Finite-size gap criteria for a qutrit chain with a matrix-product ground state

On an infinite chain with the states |0⟩, |1⟩, |2⟩, Ω has amplitudes ⋯A(s₁)A(s₂)⋯, where
A(0) = [[0,0], [1,−1]]
A(1) = [[0,2], [1,1]]
A(2) = [[2,0], [0,0]]
In H = Σhᵢ, each h projects 2 adjacent sites on the kernel of their density matrix in Ω. Bound the bulk gap Δ.

All bounds are rounded outwards (lower ones down, upper ones up). The percentage width comes from the printed bounds, as does the percentage after “at least”, which is rounded down.

The entries of A(s₁)A(s₂) give the 2-site states that occur in Ω:
(1,1): 2|10⟩ + 2|11⟩ + 4|22⟩
(1,2): −2|10⟩ + 2|11⟩ + 4|21⟩
(2,1): −|00⟩ − |01⟩ + 2|02⟩ + |10⟩ + |11⟩ + 2|12⟩
(2,2): |00⟩ + |01⟩ − |10⟩ + 3|11⟩
They span 4 of 9 dimensions. Products of length 2 span all 2×2 matrices and 3 sites have exactly 4 zero-energy states. So on any longer stretch those differ only by their end indices, and Ω is the infinite chain's only one. The range of h is the orthogonal complement, spanned by these orthogonal vectors (squared norms in brackets):
φ₁ = |20⟩ (1)
φ₂ = |00⟩ − |01⟩ (2); φ₃ = |02⟩ − |12⟩ (2); φ₄ = |00⟩ + |01⟩ + |02⟩ − |10⟩ − |11⟩ + |12⟩ + |22⟩ (7); φ₅ = 8|00⟩ + 8|01⟩ + |02⟩ + 13|10⟩ − |11⟩ + |12⟩ + 7|21⟩ − 6|22⟩ (385)

H² is H plus anticommutators, and only those of overlapping terms can be negative. Projectors obey {h₁,h₂} ≥ −c(h₁ + h₂), where c² is the largest eigenvalue x < 1 of h₁h₂. Its distinct blocks with such an x above 0:
On the 27 states connected to |000⟩ h₁ and h₂ have ranks 15 and 15; x = 0.856
So c ≤ 0.926: H² ≥ (1 − 2c)H has coefficient −0.852 and fails.

Finite-size criteria. Let εₘ be the least nonzero level of m consecutive terms. Here ε₅ ≥ 0.1171, so for weights wⱼ the translates of (Σwⱼhⱼ)² sum to at least ε₅(Σwⱼ)²H/5, by Cauchy–Schwarz. That sum counts the products of terms n apart with weight qₙ = Σwⱼwⱼ₊ₙ. Compared with q₁H², it lacks only products of commuting terms, which are ≥ 0, and h² = h bounds its excess.
Knabe's flat weights: w = (1, 1, 1, 1, 1), q = (5, 4, 3, 2, 1), so 4H² + H ≥ (5²/5)·0.1171H, which is empty unless ε₅ > 1/5.
Gosset and Mozgunov's j(m + 1 − j): w = (5, 8, 9, 8, 5), q = (259, 224, 154, 80, 25), so 224H² + 35H ≥ (35²/5)·0.1171H, which is empty unless ε₅ > 1/7.

The transfer map E(X) = ΣA(s)XA(s)ᵀ is [[4,0,0,4], [0,0,2,2], [0,2,0,2], [2,0,0,2]] on X₁₁,X₁₂,X₂₁,X₂₂. From (x + 2)x(x − 2)(x − 6) = 0 its top eigenvalue is λ = 6, with left eigenvector L = diag(1, 1) and right R = [[4,1], [1,2]]. The next in modulus is 2, so the correlation length is 0.910.

Upper bound. Superpose, with phases zˣ = e^(ikx), the states in which site x has B in place of A, where B(0) = 2e₁₁ − e₁₂, B(1) = 3e₁₁ + 4e₁₂ − 2e₂₂, B(2) = −e₂₁ in matrix units eᵢⱼ. A term of H feels only the copies with B under it, and each φ contributes:
φ | N = ⟨φ|BA + zAB⟩ | tr(N†LNR)/‖φ‖²
φ₁ | 4ze₁₁ − 2ze₁₂ | 56
φ₂ | −2e₁₂ − ze₂₁ − 7ze₂₂ | 62
φ₃ | (−2+2z)e₁₁ + 2ze₂₁ | 24 − 16 cos k
φ₄ | −2ze₁₁ + (−2+4z)e₁₂ + 2e₂₁ + 4ze₂₂ | 88/7 − (8/7) cos k
φ₅ | (42+40z)e₁₁ + (−30+60z)e₁₂ + (−12+63z)e₂₁ + (14+25z)e₂₂ | 45644/385 + (5396/385) cos k
The sum 15022/55 − (172/55) cos k, over λ²tr(LR) = 216, is the energy per site: 7597/5940 at k = π. Less their component 4/9 along Ω, copies 0,1,2,3 sites apart overlap by 499/162, −91/81, 5/18, −55/486, and the Fourier sum of all overlaps is the squared norm per site, 2011/324. So Δ ≤ 0.207. The single mode Σₓe^(ikx)(Oₓ − ⟨O⟩)Ω with O = |1⟩⟨2| and k = π gives 0.464. Optimizing B on 1, 2, 3, 4, 5 sites (8, 24, 72, 216, 648 parameters, 2 s) gives Δ ≤ 0.202, 0.1772, 0.1739, 0.1734, 0.1733 at k = π.

The lower bounds from each length follow, but no length makes a finite-size criterion positive. A semidefinite program also finds a γ for which H² − γH splits into positive m-term pieces and positive distant products, so Δ ≥ γ.
m | largest matrix | εₘ ≥ | unknowns in the program | γ | seconds
2 | 27 | 0.0748 | 11 | fails (≈ −0.31) | <0.01
3 | 81 | 0.0858 | 276 | 0.146 | 0.09
4 | 243 | 0.1047 | 3003 | 0.1678 | 9
5 | 729 | 0.1171 | – | not run | 0.6

So 0.1678 ≤ Δ ≤ 0.1733, a width of 3.2% of the upper bound. The level ε₅ ≤ 0.1172, with 23, 42, 22, 10, 3% of its energy on successive terms, lies at least 30% below Δ: the ends put it inside the bulk gap.

Multiplying A(0) by t and rebuilding h gives these brackets, from γ on 3 terms and B on 4 sites:
t | correlation length | Δ
1/3 | 1.46 | 0.0163 to 0.0290
1/2 | 1.34 | 0.0377 to 0.0599
1 | 0.910 | 0.146 to 0.174
2 | 0.845 | 0.228 to 0.266
3 | 0.780 | 0.209 to 0.240